Local energies for the five-state quantum Potts model on a star with three arms

The bonds ⟨ij⟩ are 1–2, 1–3, 1–4. Each site has one of five colours. A bond with equal colours has energy J, and each change of one site's colour has amplitude −h. Enclose the lowest eigenvalue E₀ for
  (a) J = −4; h = 1 on site 1 and 2 elsewhere
  (b) J = 3; h = 1 on site 1 and 3 elsewhere

Bounds are rounded outwards (lower ones down, upper ones up). Percentages come from the rounded numbers as printed.

(a) No off-diagonal element is positive, so by Perron–Frobenius some ground state is nonnegative and has every symmetry. Up to the site permutations (2 3 4) and (2 3), and renaming the colours, the amplitudes (with their weights) are ψ₁ on AAAA (5), ψ₂ on AAAB (60), ψ₃ on AABB (60), ψ₄ on AABC (180), ψ₅ on ABBB (20), ψ₆ on ABBC (180), ψ₇ on ABCD (120). The weight w counts the configurations that share an amplitude. H is symmetric for the squared norm Σ wψ², and ⟨H⟩ = Σ wψ(Hψ)/Σ wψ². On the amplitudes, H acts as
  (Hψ)₁ = −12ψ₁ − 24ψ₂ − 4ψ₅
  (Hψ)₂ = −2ψ₁ − 14ψ₂ − 5ψ₃ − 12ψ₄ − 3ψ₆
  (Hψ)₃ = −5ψ₂ − 4ψ₃ − 12ψ₄ − 2ψ₅ − 9ψ₆
  (Hψ)₄ = −4ψ₂ − 4ψ₃ − 14ψ₄ − 4ψ₆ − 6ψ₇
  (Hψ)₅ = −ψ₁ − 6ψ₃ − 3ψ₅ − 18ψ₆
  (Hψ)₆ = −ψ₂ − 3ψ₃ − 4ψ₄ − 2ψ₅ − 10ψ₆ − 8ψ₇
  (Hψ)₇ = −9ψ₄ − 12ψ₆ − 7ψ₇
The row sums are −40, −36, −32, −32, −28, −28, −28, so E₀ ≥ −40 (Gershgorin).

For any positive ψ, the lowest level is a weighted average of the entry-by-entry ratios Hψ/ψ, as the overlap of ψ with that nonnegative ground state shows. So the least ratio is a lower bound (Barta), while ⟨H⟩ is an upper bound. ψ = (5, 4, 3, 3, 2, 2, 2) gives Hψ = (−164, −123, −90, −90, −65, −65, −65), with ratios −32.8, −30.75, −30, −30, −32.5, −32.5, −32.5. The least gives E₀ ≥ −164/5 = −32.8, and ⟨H⟩ = (−4100 − 29520 − 16200 − 48600 − 2600 − 23400 − 15600)/(125 + 960 + 540 + 1620 + 80 + 720 + 480) ≤ −30.9436.

ψ = (17, 12, 9, 9, 7, 7, 7) gives Hψ = (−520, −376, −281, −280, −218, −215, −214), with ratios of about −30.59, −31.33, −31.22, −31.11, −31.14, −30.71, −30.57. The least gives E₀ ≥ −94/3 ≥ −31.3334, and ⟨H⟩ = (−44200 − 270720 − 151740 − 453600 − 30520 − 270900 − 179760)/(1445 + 8640 + 4860 + 14580 + 980 + 8820 + 5880) ≤ −31.0018.

ψ = (76, 55, 41, 41, 32, 31, 31) gives Hψ = (−2360, −1712, −1274, −1268, −976, −964, −958), with ratios of about −31.05, −31.13, −31.07, −30.93, −30.5, −31.10, −30.90. The least gives E₀ ≥ −1712/55 ≥ −31.1273, and ⟨H⟩ = (−896800 − 5649600 − 3134040 − 9357840 − 624640 − 5379120 − 3563760)/(28880 + 181500 + 100860 + 302580 + 20480 + 172980 + 115320) ≤ −31.0056.

Hence −31.1273 ≤ E₀ ≤ −31.0056, a gap of 0.64% of the trial energy's depth below the best unsymmetrized configuration (at −12). Numerically (uncertified) E₀ ≈ −31.0062, so the lower bound has over 99% of the slack.

(b) Now
  (Hψ)₁ = 9ψ₁ − 36ψ₂ − 4ψ₅
  (Hψ)₂ = −3ψ₁ − 3ψ₂ − 7ψ₃ − 18ψ₄ − 3ψ₆
  (Hψ)₃ = −7ψ₂ + 3ψ₃ − 18ψ₄ − 3ψ₅ − 12ψ₆
  (Hψ)₄ = −6ψ₂ − 6ψ₃ − 11ψ₄ − 6ψ₆ − 8ψ₇
  (Hψ)₅ = −ψ₁ − 9ψ₃ − 3ψ₅ − 27ψ₆
  (Hψ)₆ = −ψ₂ − 4ψ₃ − 6ψ₄ − 3ψ₅ − 14ψ₆ − 12ψ₇
  (Hψ)₇ = −12ψ₄ − 18ψ₆ − 10ψ₇
The row sums are −31, −34, −37, −37, −40, −40, −40, so E₀ ≥ −40.

ψ = (12, 13, 14, 14, 16, 16, 16) gives Hψ = (−424, −473, −541, −540, −618, −617, −616), with ratios of about −35.33, −36.38, −38.64, −38.57, −38.625, −38.56, −38.5. The least gives E₀ ≥ −541/14 ≥ −38.6429, and ⟨H⟩ = (−25440 − 368940 − 454440 − 1360800 − 197760 − 1776960 − 1182720)/(720 + 10140 + 11760 + 35280 + 5120 + 46080 + 30720) ≤ −38.3854.

ψ = (29, 33, 38, 38, 44, 44, 44) gives Hψ = (−1103, −1268, −1461, −1460, −1691, −1689, −1688), with ratios of about −38.03, −38.42, −38.45, −38.42, −38.43, −38.39, −38.36. The least gives E₀ ≥ −1461/38 ≥ −38.4474, and ⟨H⟩ = (−159935 − 2510640 − 3331080 − 9986400 − 1488080 − 13376880 − 8912640)/(4205 + 65340 + 86640 + 259920 + 38720 + 348480 + 232320) ≤ −38.3977.

Hence −38.4474 ≤ E₀ ≤ −38.3977, a gap of 0.13% of the trial energy's depth below the best unsymmetrized configuration (at 0). Numerically E₀ ≈ −38.3978, so the lower bound has over 99% of the slack.